# Superexchange as a rigorous lower bound: one C–H σ bond and one unpaired electron of the radical cation of cyclobutanone with its C5–H11 bond stretched to 1.90 Å

C₄H₆O⁺, the radical cation of cyclobutanone (SMILES O=C1CCC1, with its heavy atoms numbered from the left), with its C5–H11 bond stretched from 1.09 to 1.90 Å. We keep 3 electrons in 3 atom-centred combinations of ROHF/6-31G orbitals of the doublet, and freeze the other 34. They are 1 = sp(C5→H11), 2 = s(H11), 3 = p(O). Only the Coulomb integrals (pp|qq) are kept, and the mean field of the others is included in h.

H = Σ h_pq E_pq + ½ Σ (pq|rs) (E_pq E_rs − δ_qr E_ps), where E_pq = a†_p↑ a_q↑ + a†_p↓ a_q↓. It is defined by these rounded integrals, in units of 10 millihartree, with h_pq = h_qp and (pq|rs) = (qp|rs) = (rs|pq). Any others are zero.
h11 = −131, h22 = −115, h33 = −123, h12 = −14, h13 = 4
(11|11) = 65, (11|22) = 33, (11|33) = 25, (22|22) = 66, (22|33) = 17, (33|33) = 61

Proved bounds are rounded outwards, and the gaps between them come from the printed numbers. Means, estimates and other approximate numbers below are rounded one at a time, so a list of them can miss its exact total in the last digit, and one that shows as zero may just be small. The bounds and gains that are used to compare choices come from unrounded coefficients, so a proof with rounded ones can differ from them. Choices that are combined are tuned again together, so their gains do not simply add.

The aim is to bound the lowest energy E of 3 electrons from below, starting from the limit of weak hopping. Write n_p = E_pp, T_pq = E_pq + E_qp and S_p for the spin in orbital p, with numbers in place of subscripts, as in T12.

## Charges, spins and hops

H = D − 14 T12 + 4 T13,
where D depends only on the occupations. It is Σ h_pp n_p, plus (pp|pp) for each doubly occupied orbital, plus (pp|qq) n_p n_q for each p < q.

Writing the occupations of orbitals 1 to 3 in a row, D is lowest for 111, where it is −294. If the hops t T_pq between two singly occupied orbitals lead to occupations that are higher by Δ and Δ′, second-order perturbation theory lowers their singlet by J ≈ 2t²/Δ + 2t²/Δ′. That is Anderson's superexchange, which is an estimate and not a bound.

| hop | t | rise in D | estimated J |
| --- | --- | --- | --- |
| T12 | −14 | 24 (to 201), 41 (to 021) | 25.89 |
| T13 | 4 | 48 (to 210), 28 (to 012) | 1.81 |

## A trial state

H is small enough to diagonalize numerically, so we use the ground state to choose the total spin and up to six ways to pair the spins. Start from a spin state Φ with the occupations 111, creating the electrons in the order of their orbitals. A bracket [pq] means that the spins of p and q are ↑↓ − ↓↑, and any other lone spin is up. Then mix in the hops, with amplitudes that are tuned between 0 and twice the estimate −t/Δ, and rounded:
Φ = [12]
X = 0.45 E12 + 0.31 E21 − 0.1 E13 − 0.17 E31
ψ = (1 + X + X²/2) Φ
Summing exactly over its determinants gives, for the main couplings and hops,
⟨S1·S2⟩ ≈ −0.54
⟨T12⟩ ≈ 1.73, ⟨T13⟩ ≈ −0.21
The hops contribute −25.01 to its energy and the rest of H −285.89, both rounded up, so E ≤ −310.90.

## Completing the square on each hop

When orbitals p and q hold two electrons, T_pq connects only their singlet |s⟩ to |20⟩ and |02⟩, each with the amplitude √2. For any α, α′ > 0 take the vectors x = α|20⟩ + √2 t|s⟩ and y = α′|02⟩ + √2 t|s⟩. The nonnegative operator xx†/α + yy†/α′ is then that part of t T_pq, plus α|20⟩⟨20| + α′|02⟩⟨02| + J|s⟩⟨s|. When they hold one or three electrons, T_pq has the eigenvalues ±1, so t T_pq + |t| ≥ 0. Altogether,
t T_pq ≥ −F(n_p, n_q) − J |s⟩⟨s|, with J = 2t²/α + 2t²/α′,
where F(2, 0) = α, F(0, 2) = α′, F = |t| when n_p + n_q is odd, and F = 0 otherwise. On singly occupied orbitals |s⟩⟨s| = ¼ − S_p·S_q.

A larger α gives a smaller J, but it is taken from the energy of the ionic occupations, which mustn't sink below the rest. So α can be about Δ, less |t| for each other hop that the transfer leaves with an odd number of electrons, plus the spin energy that the transfer destroys. Occupations with two transfers limit the sum of two α, and at a fixed sum, Σ t²/α is least with each α in proportion to |t|. These values were tuned numerically, and each J is rounded up. To allow for rounding, the tuning for a proof keeps 1.5 millihartree to spare on all the occupations but those of Φ.

| hop | Σ of the sizes of the other hops at its ends | α | α′ | J |
| --- | --- | --- | --- | --- |
| T12 | 4 | 37 | 54 | 17.86 |
| T13 | 14 | 51 | 31 | 1.66 |

Now H is at least D − Σ F plus spin terms. These are −J/4 for each hop whose orbitals are both singly occupied, and the Heisenberg model
17.86 S1·S2 + 1.66 S1·S3

## Bounding the spins

Each S_p·S_q lies between −¾ and ¼, which gives about −14.64. But a spin can't satisfy all its couplings at once, so split the model into clusters and bound each whole. Three spins with the couplings a, b and c have their lowest doublet at −(a + b + c)/4 − ½ √(a² + b² + c² − ab − bc − ca), because adding (a + b + c)/4 leaves an operator whose square is constant on doublets.

- 17.86 S1·S2 + 1.66 S1·S3 has a, b, c = 17.86, 1.66, 0, so the lowest doublet is near −13.43 and the state with all spins up near 4.88. It is at least −13.43.

With −J/4 for each hop between lone spins, summed and rounded down, the spin terms in 111 are at least −13.43 − 4.88 = −18.31.

## Checking the occupations

An empty or doubly occupied orbital has no spin, so it drops out of its clusters, and what is left of each is bounded in the same way, rounding down. What remains is a classical problem: to find the lowest total among the 7 ways to occupy the orbitals. The closest contenders are these.

| occupations | D − D(111) | Σ F | spin terms, at least | total |
| --- | --- | --- | --- | --- |
| 111 | 0 | 0 | −18.31 | −18.31 |
| 201 | 24 | 41 | 0 | −17 |
| 012 | 28 | 45 | 0 | −17 |
| 021 | 41 | 58 | 0 | −17 |
| 210 | 48 | 65 | 0 | −17 |

The other 2 have totals of at least 10. Hence E ≥ −294 − 18.31 = −312.31.

The lower bound is at most 1.41 below the upper bound. Evaluating each nonnegative part in ψ shows where that slack lies.

| part | slack |
| --- | --- |
| the squares for T12 | 0.09 |
| the squares for T13 | 0.83 |
| the bounds on the spin terms | 0.02 |
| occupations whose total isn't the lowest | 0.47 |

Before rounding, the tuning had reached a lower bound of about −311.96 (computed, not proved).

## Result

So −312.31 ≤ E ≤ −310.90 is proved for this Hamiltonian. The window is 1.41 wide (about 14 millihartree). Diagonalizing in floating point gives E ≈ −310.92, which isn't part of the proof.

# The same method for 6 electrons in 5 orbitals of the molecule C=CN=O

The molecule C₂H₃NO (SMILES C=CN=O, with its heavy atoms numbered from the left). Bond lengths in Å: C1–C2 1.33; N–O 1.22. We keep 6 electrons in 5 atom-centred combinations of RHF/6-31G orbitals, and freeze the other 24. They are 1 = sp(N), 2 = p(N), 3 = p(O), 4 = p(C1), 5 = p(C2). Only the Coulomb integrals (pp|qq) and the larger exchange integrals (pq|pq) are kept, and the mean field of the others is included in h.

H = Σ h_pq E_pq + ½ Σ (pq|rs) (E_pq E_rs − δ_qr E_ps), where E_pq = a†_p↑ a_q↑ + a†_p↓ a_q↓. It is defined by these rounded integrals, in units of 10 millihartree, with h_pq = h_qp and (pq|rs) = (qp|rs) = (rs|pq). Any others are zero.
h11 = −286, h22 = −272, h33 = −214, h44 = −149, h55 = −189, h23 = −16, h24 = 1, h25 = −13, h45 = −15
(11|11) = 80, (11|22) = 67, (11|33) = 33, (11|44) = 21, (11|55) = 30, (22|22) = 76, (22|33) = 38, (22|44) = 21, (22|55) = 33, (33|33) = 81, (33|44) = 15, (33|55) = 22, (44|44) = 61, (44|55) = 33, (55|55) = 63
(12|12) = 8

The aim is to bound the lowest energy E of 6 electrons from below, starting from the limit of weak hopping.

## Charges, spins and hops

An exchange integral K = (pq|pq) contributes −2K S_p·S_q − ½ K n_p n_q, and also moves a pair between the occupations (n_p, n_q) = (2, 0) and (0, 2) with the amplitude K. Adding K to the energy of each of those two makes that pair hopping a square. Dropping these squares leaves
H ≥ D − 16 T23 + T24 − 13 T25 − 15 T45 − 16 S1·S2,
where D depends only on the occupations. It is Σ h_pp n_p, plus (pp|pp) for each doubly occupied orbital, plus ((pp|qq) − ½ K) n_p n_q for each p < q, less K where they hold (2, 0) or (0, 2).

Writing the occupations of orbitals 1 to 5 in a row, D is lowest for 21111, where it is −860.

| hop | t | rise in D | estimated J |
| --- | --- | --- | --- |
| T23 | −16 | 57 (to 22011), 16 (to 20211) | 40.98 |
| T24 | 1 | 39 (to 22101), 48 (to 20121) | 0.09 |
| T25 | −13 | 30 (to 22110), 35 (to 20112) | 20.92 |
| T45 | −15 | 31 (to 21120), 27 (to 21102) | 31.18 |

## A trial state

H is small enough to diagonalize numerically, so we use the ground state to choose the total spin and up to six ways to pair the spins. Start from a spin state Φ with the occupations 21111, creating the electrons in the order of their orbitals. A bracket [pq] means that the spins of p and q are ↑↓ − ↓↑. Then mix in the hops, with amplitudes that are tuned between 0 and twice the estimate −t/Δ, and rounded:
Φ = 5[23][45] − [24][35]
X = 0.24 E23 + 0.47 E32 − 0.04 E42 + 0.33 E25 + 0.24 E52 + 0.34 E45 + 0.4 E54
ψ = (1 + X + X²/2) Φ
Summing exactly over its determinants gives, for the main couplings and hops,
⟨S2·S3⟩ ≈ −0.53, ⟨S2·S5⟩ ≈ −0.10, ⟨S4·S5⟩ ≈ −0.53
⟨T23⟩ ≈ 1.48, ⟨T25⟩ ≈ 0.53, ⟨T45⟩ ≈ 1.55
The hops contribute −53.67 to its energy and the rest of H −845.62, both rounded up, so E ≤ −899.29.

## Completing the square on each hop

These values were tuned numerically, and each J is rounded up.

| hop | Σ of the sizes of the other hops at its ends | α | α′ | J |
| --- | --- | --- | --- | --- |
| T23 | 14 | 55 | 35 | 23.94 |
| T24 | 44 | 50 | 23 | 0.13 |
| T25 | 32 | 33 | 22 | 25.61 |
| T45 | 14 | 48 | 35 | 22.24 |

Now H is at least D − Σ F plus spin terms. These are −J/4 for each hop whose orbitals are both singly occupied, and the Heisenberg model
−16 S1·S2 + 23.94 S2·S3 + 0.13 S2·S4 + 25.61 S2·S5 + 22.24 S4·S5

## Bounding the spins

In 21111 only orbitals 2, 3, 4 and 5 have spins, so concentrate on the couplings among those, and bound each of the others by itself. Each S_p·S_q lies between −¾ and ¼, which gives about −53.94. But a spin can't satisfy all its couplings at once, so split the model into clusters and bound each whole. The formula for three spins also gives the lowest singlet of four spins, with a, b, c = J12 + J34, J13 + J24, J14 + J23 in terms of their couplings. Every level of four spins that isn't a singlet appears among the four states with one spin down.

- 23.94 S2·S3 + 0.13 S2·S4 + 25.61 S2·S5 + 22.24 S4·S5 has a, b, c = 46.18, 0.13, 25.61, so the lowest singlet is near −37.96, the lowest state with one spin down near −23.66 and the state with all spins up near 17.98. It is at least −37.96.

With −J/4 for each hop between lone spins, summed and rounded down, the spin terms in 21111 are at least −37.96 − 17.98 = −55.94.

## Checking the occupations

What remains is a classical problem: to find the lowest total among the 45 ways to occupy the orbitals. The closest contenders are these.

| occupations | D − D(21111) | Σ F | spin terms, at least | total |
| --- | --- | --- | --- | --- |
| 21111 | 0 | 0 | −55.94 | −55.94 |
| 20211 | 16 | 49 | −22.24 | −55.24 |
| 21120 | 31 | 62 | −23.95 | −54.95 |
| 20202 | 38 | 92 | 0 | −54 |
| 22101 | 39 | 94 | 0 | −55 |
| 12102 | 48 | 101 | 0 | −53 |
| 20220 | 52 | 106 | 0 | −54 |
| 22020 | 83 | 136 | 0 | −53 |

The other 37 have totals of at least −51. Hence E ≥ −860 − 55.94 = −915.94.

The lower bound is at most 16.65 below the upper bound.

| part | slack |
| --- | --- |
| the squares for T23 | 2.51 |
| the squares for T24 | 1.75 |
| the squares for T25 | 5.39 |
| the squares for T45 | 1.99 |
| the squares for pair hopping | 1.47 |
| the bounds on the spin terms | 0.30 |
| occupations whose total isn't the lowest | 3.23 |
| rounding of the total and of the rows above | 0.01 |

## Letting α depend on the other orbitals

A transfer can cost much less once other electrons have moved, and a single α has to respect the cheapest case. The least rise in D for each of the main hops between lone spins, first from 21111 and then from any occupations with one electron at each of its ends, is: T23, 16 and 6; T24, 39 and −30; T25, 30 and −40; T45, 27 and 22.

The other orbitals' occupations commute with T_pq, so its squares may depend on them. When they differ from those in 21111, use other values β and β′ in place of α and α′. The singlet then costs 2t²/β + 2t²/β′, and any excess over J, rounded up, becomes F(1, 1).

With everything optimized again and nothing rounded, the bound would be about −915.17 without any β. From there, using β for one hop would gain (computed, not proved): T23, 2.11; T24, 0.00; T25, 4.95; T45, 1.65. Doing it for all of these would gain 4.95. A hop can help with others though not alone, so start from all of them, and leave out each in turn, smallest gain first, if nine tenths of that total remains. Do it for T25.

| hop | α | α′ | J | β, β′ and F(1, 1) |
| --- | --- | --- | --- | --- |
| T23 | 71 | 30 | 24.28 | none |
| T24 | 28 | 28 | 0.15 | none |
| T25 | 48 | 53 | 13.42 | 18, 18, 24.14 |
| T45 | 43 | 39 | 22.01 | none |

The clusters become
- 24.28 S2·S3 + 0.15 S2·S4 + 13.42 S2·S5 + 22.01 S4·S5 has a, b, c = 46.29, 0.15, 13.42, so the lowest singlet is near −35.54, the lowest state with one spin down near −16.84 and the state with all spins up near 14.97. It is at least −35.54.

With −J/4 for each hop between lone spins, summed and rounded down, the spin terms in 21111 are at least −35.54 − 14.97 = −50.51.

| occupations | D − D(21111) | Σ F | spin terms, at least | total |
| --- | --- | --- | --- | --- |
| 21111 | 0 | 0 | −50.51 | −50.51 |
| 20211 | 16 | 44 | −22.02 | −50.02 |
| 21102 | 27 | 53 | −24.28 | −50.28 |
| 22110 | 30 | 80 | 0 | −50 |
| 21120 | 31 | 57 | −24.28 | −50.28 |
| 20112 | 35 | 85 | 0 | −50 |
| 20202 | 38 | 87 | 0 | −49 |
| 20220 | 52 | 101 | 0 | −49 |
| 22011 | 57 | 85 | −22.02 | −50.02 |
| 22020 | 83 | 132 | 0 | −49 |

The other 35 have totals of at least −49. Hence E ≥ −860 − 50.51 = −910.51.

The lower bound is at most 11.22 below the upper bound.

| part | slack |
| --- | --- |
| the squares for T23 | 2.62 |
| the squares for T24 | 1.56 |
| the squares for T25 | 2.87 |
| the squares for T45 | 1.88 |
| the squares for pair hopping | 1.47 |
| the bounds on the spin terms | 0.05 |
| occupations whose total isn't the lowest | 0.78 |
| rounding of the total and of the rows above | −0.01 |

## Result

So −910.51 ≤ E ≤ −899.29 is proved for this Hamiltonian. The window is 11.22 wide (about 112 millihartree). Diagonalizing in floating point gives E ≈ −901.49, which isn't part of the proof.

# The same method for two Si–H σ bonds and one lone pair of chlorosilane with its Si–H3, Si–H4 and Si–H5 bonds stretched to 2.30 Å

Chlorosilane (ClH₃Si, SMILES Cl[SiH3]), with its Si–H3, Si–H4 and Si–H5 bonds stretched from 1.46 to 2.30 Å. We keep 6 electrons in 5 atom-centred combinations of RHF/6-31G orbitals, and freeze the other 28. They are 1 = sp(Si→H4), 2 = s(H4), 3 = sp(Si→H5), 4 = s(H5), 5 = p(Cl). Only the Coulomb integrals (pp|qq) and the larger exchange integrals (pq|pq) are kept, and the mean field of the others is included in h.

H = Σ h_pq E_pq + ½ Σ (pq|rs) (E_pq E_rs − δ_qr E_ps), where E_pq = a†_p↑ a_q↑ + a†_p↓ a_q↓. It is defined by these rounded integrals, in millihartree, with h_pq = h_qp and (pq|rs) = (qp|rs) = (rs|pq). Any others are zero.
h11 = −1699, h22 = −1460, h33 = −1685, h44 = −1452, h55 = −1772, h12 = −116, h13 = −81, h14 = −13, h15 = 65, h23 = −13, h24 = −8, h25 = −17, h34 = −119, h35 = −37, h45 = 6
(11|11) = 454, (11|22) = 287, (11|33) = 339, (11|44) = 199, (11|55) = 222, (22|22) = 652, (22|33) = 199, (22|44) = 142, (22|55) = 155, (33|33) = 451, (33|44) = 286, (33|55) = 221, (44|44) = 647, (44|55) = 155, (55|55) = 531
(13|13) = 31

The aim is to bound the lowest energy E of 6 electrons from below, starting from the limit of weak hopping.

## Charges, spins and hops

An exchange integral K = (pq|pq) contributes −2K S_p·S_q − ½ K n_p n_q, and also moves a pair between the occupations (n_p, n_q) = (2, 0) and (0, 2) with the amplitude K. Adding K to the energy of each of those two makes that pair hopping a square. Dropping these squares leaves
H ≥ D − 116 T12 − 81 T13 − 13 T14 + 65 T15 − 13 T23 − 8 T24 − 17 T25 − 119 T34 − 37 T35 + 6 T45 − 62 S1·S3,
where D depends only on the occupations. It is Σ h_pp n_p, plus (pp|pp) for each doubly occupied orbital, plus ((pp|qq) − ½ K) n_p n_q for each p < q, less K where they hold (2, 0) or (0, 2).

Writing the occupations of orbitals 1 to 5 in a row, D is lowest for 11112, where it is −6366.5.

| hop | t | rise in D | estimated J |
| --- | --- | --- | --- |
| T12 | −116 | 243.5 (to 20112), 288.5 (to 02112) | 203.8 |
| T13 | −81 | 88.5 (to 21012), 107.5 (to 01212) | 270.3 |
| T14 | −13 | 324.5 (to 21102), 378.5 (to 01122) | 1.9 |
| T15 | 65 | 274.5 (to 21111) | none |
| T23 | −13 | 365.5 (to 12012), 339.5 (to 10212) | 1.9 |
| T24 | −8 | 503 (to 12102), 512 (to 10122) | 0.5 |
| T25 | −17 | 463 (to 12111) | none |
| T34 | −119 | 245.5 (to 11202), 280.5 (to 11022) | 216.3 |
| T35 | −37 | 283.5 (to 11211) | none |
| T45 | 6 | 465 (to 11121) | none |

## A trial state

H is small enough to diagonalize numerically, so we use the ground state to choose the total spin and up to six ways to pair the spins. Start from a spin state Φ with the occupations 11112, creating the electrons in the order of their orbitals. A bracket [pq] means that the spins of p and q are ↑↓ − ↓↑. Then mix in the hops, with amplitudes that are tuned between 0 and twice the estimate −t/Δ, and rounded:
Φ = [12][34]
X = 0.36 E12 + 0.33 E21 + 0.26 E13 + 0.25 E31 + 0.08 E14 − 0.23 E15 + 0.08 E32 + 0.07 E25 + 0.36 E34 + 0.34 E43 + 0.12 E35 − 0.03 E45
ψ = (1 + X + X²/2) Φ
Summing exactly over its determinants gives, for the main couplings and hops,
⟨S1·S2⟩ ≈ −0.55, ⟨S1·S3⟩ ≈ −0.02, ⟨S3·S4⟩ ≈ −0.56
⟨T12⟩ ≈ 1.52, ⟨T13⟩ ≈ 0.38, ⟨T15⟩ ≈ −0.38, ⟨T34⟩ ≈ 1.55, ⟨T35⟩ ≈ 0.22
The hops contribute −429.08 to its energy and the rest of H −6239.79, both rounded up, so E ≤ −6668.8.

## Completing the square on each hop

These values were tuned numerically, and each J is rounded up.

| hop | Σ of the sizes of the other hops at its ends | α | α′ | J |
| --- | --- | --- | --- | --- |
| T12 | 197 | 327 | 317 | 167.2 |
| T13 | 363 | 142 | 143 | 184.2 |
| T14 | 395 | 133 | 183 | 4.4 |
| T15 | 270 | 659 | 51 | 178.6 |
| T23 | 378 | 166 | 166 | 4.1 |
| T24 | 284 | 15 | 15 | 17.1 |
| T25 | 245 | 318 | 20 | 30.8 |
| T34 | 158 | 337 | 324 | 171.5 |
| T35 | 301 | 446 | 31 | 94.5 |
| T45 | 259 | 204 | 7.2 | 10.4 |

A hop that has an odd number of electrons in 11112 itself would lose a whole |t| there. But its two values of F need only have a product of at least t², so move most of the cost to the other side:
T15: F(2, 1) = 191 and F(1, 2) = 22.2
T25: F(2, 1) = 126 and F(1, 2) = 2.3
T35: F(2, 1) = 117 and F(1, 2) = 11.8
T45: F(2, 1) = 40 and F(1, 2) = 0.9

Now H is at least D − Σ F plus spin terms. These are −J/4 for each hop whose orbitals are both singly occupied, and the Heisenberg model
167.2 S1·S2 + 122.2 S1·S3 + 4.4 S1·S4 + 178.6 S1·S5 + 4.1 S2·S3 + 17.1 S2·S4 + 30.8 S2·S5 + 171.5 S3·S4 + 94.5 S3·S5 + 10.4 S4·S5

## Bounding the spins

In 11112 only orbitals 1, 2, 3 and 4 have spins, so concentrate on the couplings among those, and bound each of the others by itself. Each S_p·S_q lies between −¾ and ¼, which gives about −364.9. But a spin can't satisfy all its couplings at once, so split the model into clusters and bound each whole.

- 167.2 S1·S2 + 122.2 S1·S3 + 4.4 S1·S4 + 4.1 S2·S3 + 17.1 S2·S4 + 171.5 S3·S4 has a, b, c = 338.7, 139.3, 8.5, so the lowest singlet is near −265.6, the lowest state with one spin down near −132.7 and the state with all spins up near 121.6. It is at least −265.7.

With −J/4 for each hop between lone spins, summed and rounded down, the spin terms in 11112 are at least −265.7 − 137.2 = −402.9.

## Checking the occupations

What remains is a classical problem: to find the lowest total among the 45 ways to occupy the orbitals. The closest contenders are these.

| occupations | D − D(11112) | Σ F | spin terms, at least | total |
| --- | --- | --- | --- | --- |
| 11112 | 0 | 37.2 | −402.9 | −440.1 |
| 21111 | 274.5 | 401 | −312.8 | −439.3 |
| 11211 | 283.5 | 330 | −392.7 | −439.2 |
| 02202 | 435.5 | 870.2 | 0 | −434.7 |
| 21021 | 465.5 | 871 | −30.8 | −436.3 |
| 02211 | 483.5 | 908 | −10.4 | −434.9 |
| 02022 | 636.5 | 1072 | 0 | −435.5 |
| 21210 | 969.5 | 1389 | −17.2 | −436.7 |
| 22020 | 1378.5 | 1813 | 0 | −434.5 |
| 22200 | 1473.5 | 1908 | 0 | −434.5 |

The other 35 have totals of at least −433.7. Hence E ≥ −6366.5 − 440.1 = −6806.6.

The lower bound is at most 137.8 below the upper bound.

| part | slack |
| --- | --- |
| the squares for T12 | 15.9 |
| the squares for T13 | 33.1 |
| the squares for T15 | 4.5 |
| the squares for T34 | 15.6 |
| the squares for T35 | 6.2 |
| the squares for the weaker hops | 31.4 |
| the squares for pair hopping | 2.4 |
| the bounds on the spin terms | 8.1 |
| occupations whose total isn't the lowest | 20.5 |
| rounding of the total and of the rows above | 0.1 |

## Letting α depend on the other orbitals

The least rise in D for each of the main hops between lone spins, first from 11112 and then from any occupations with one electron at each of its ends, is: T12, 243.5 and 145; T13, 88.5 and −86.5; T14, 324.5 and 217; T23, 339.5 and 232; T24, 503 and 328; T34, 245.5 and 147.

The other orbitals' occupations commute with T_pq, so its squares may depend on them. When they differ from those in 11112, use other values β and β′ in place of α and α′.

With everything optimized again and nothing rounded, the bound would be about −6804.3 without any β. From there, using β for one hop would gain (computed, not proved): T12, 16.4; T13, 28.7; T14, 0.1; T23, 0.0; T24, 3.2; T34, 16.3. Doing it for all of these would gain 30.8. A hop can help with others though not alone, so start from all of them, and leave out each in turn, smallest gain first, if nine tenths of that total remains. Do it for T13.

| hop | α | α′ | J | β, β′ and F(1, 1) |
| --- | --- | --- | --- | --- |
| T12 | 334 | 338 | 160.2 | none |
| T13 | 178 | 174 | 149.2 | 70, 71, 223.1 |
| T14 | 118 | 129 | 5.5 | none |
| T15 | 655 | 62 | 149.2 | none |
| T23 | 126 | 137 | 5.2 | none |
| T24 | 18 | 18 | 14.3 | none |
| T25 | 320 | 21 | 29.4 | none |
| T34 | 344 | 349 | 163.5 | none |
| T35 | 424 | 38 | 78.6 | none |
| T45 | 263 | 8.5 | 8.8 | none |

T15: F(2, 1) = 190 and F(1, 2) = 22.3
T25: F(2, 1) = 67 and F(1, 2) = 4.4
T35: F(2, 1) = 128 and F(1, 2) = 10.7
T45: F(2, 1) = 50 and F(1, 2) = 0.8

The clusters become
- 160.2 S1·S2 + 87.2 S1·S3 + 5.5 S1·S4 + 5.2 S2·S3 + 14.3 S2·S4 + 163.5 S3·S4 has a, b, c = 323.7, 101.5, 10.7, so the lowest singlet is near −248.4, the lowest state with one spin down near −111.7 and the state with all spins up near 109.0. It is at least −248.5.

With −J/4 for each hop between lone spins, summed and rounded down, the spin terms in 11112 are at least −248.5 − 124.5 = −373.

| occupations | D − D(11112) | Σ F | spin terms, at least | total |
| --- | --- | --- | --- | --- |
| 11112 | 0 | 38.2 | −373 | −411.2 |
| 21012 | 88.5 | 482.2 | −14.4 | −408.1 |
| 01212 | 107.5 | 502.2 | −14.4 | −409.1 |
| 11202 | 245.5 | 494.2 | −160.3 | −409 |
| 21111 | 274.5 | 400 | −285.5 | −411 |
| 11022 | 280.5 | 528.7 | −160.3 | −408.5 |
| 11211 | 283.5 | 341 | −352.8 | −410.3 |
| 12111 | 463 | 427.1 | −448.7 | −412.8 |
| 11121 | 465 | 413.1 | −466.4 | −414.5 |
| 21210 | 969.5 | 1363 | −14.4 | −407.9 |

The other 35 have totals of at least −406. Hence E ≥ −6366.5 − 414.5 = −6781.

The lower bound is at most 112.2 below the upper bound.

| part | slack |
| --- | --- |
| the squares for T12 | 13.2 |
| the squares for T13 | 28.0 |
| the squares for T15 | 5.2 |
| the squares for T34 | 12.6 |
| the squares for T35 | 6.1 |
| the squares for the weaker hops | 29.9 |
| the squares for pair hopping | 2.4 |
| the bounds on the spin terms | 4.7 |
| occupations whose total isn't the lowest | 10.1 |

## Result

So −6781.0 ≤ E ≤ −6668.8 is proved for this Hamiltonian. The window is 112.2 millihartree wide. Diagonalizing in floating point gives E ≈ −6681.6, which isn't part of the proof.